Ground state of 3 logarithmic charges on the real line beside 1 fixed charge

3 classical unit charges move on the real line, with the pair energy −ln|x − x′|. Each also has the energy U(x) = x²/2 − 3x − (3/2) ln|x|, from a displaced harmonic trap and a charge 3/2 fixed at 0. Find the lowest energy E₀, and how many charges lie on each side of 0.

Bounds, including the cost of any other n, are rounded outwards (lower ones down, upper ones up). Gaps come from the printed bounds.

With the order fixed, and the number n of charges left of 0, every term is convex, so the energy lies above its tangent plane and a stationary point is that sector's minimum. Following Stieltjes, let y = Π(x − x_i). The force on x_i from the other mobile charges is y″/(2y′), and must equal U′ = x − 3 − (3/2)/x. So xy″ + (−2x² + 6x + 3)y′ vanishes at all 3 zeros of y, and is a multiple of y. The leading power fixes the factor as −6x + λ, with λ still free.

Moving −6xy to the left leaves a tridiagonal eigenvalue problem for λ:
1 ↦ 6x
x ↦ 4x² + 6x + 3
x² ↦ 2x³ + 12x² + 8x
x³ ↦ 18x³ + 15x²
The leading minors of λ minus this matrix, by the three-term recursion, are
λ
λ² − 6λ − 18
λ³ − 18λ² + 22λ + 216
λ⁴ − 36λ³ + 316λ² − 3348

The last has 4 real roots. Each gives a y with a different n, as isolating its zeros in interval arithmetic shows, so every sector is covered. Σx and E use the unrounded zeros.
λ | Σx | zeros | n | E, at least
−2.807 | 10.403 | 2.326, 3.457, 4.62 | 0 | −18.383060
4.325 | 6.838 | −0.499, 3.016, 4.321 | 1 | −12.4103
12.61 | 2.695 | −0.844, −0.305, 3.844 | 2 | −2.6282
21.873 | −1.936 | −1.145, −0.578, −0.213 | 3 | 11.2377
Each sector attains its E, so −18.383060 ≤ E₀ ≤ −18.383059, with n = 0. Any other n costs at least 5.9 more. For n = 0, y ≈ x³ − 10.40x² + 34.76x − 37.15.

Cluster bounds, for comparison. Averaging over all subsets of m charges, E is 6/(m(m − 1)) times the mean energy of a subset in the weaker field tU, with t = (m − 1)/2. The same equation gives a subset's minimum. The last column is the gap per pair, relative to the unit coupling.
m | t | best positions | minimum | factor | lower bound | gap
2 | 1/2 | 2.528, 4.406 | −6.38810 | 3 | −19.165 | 26%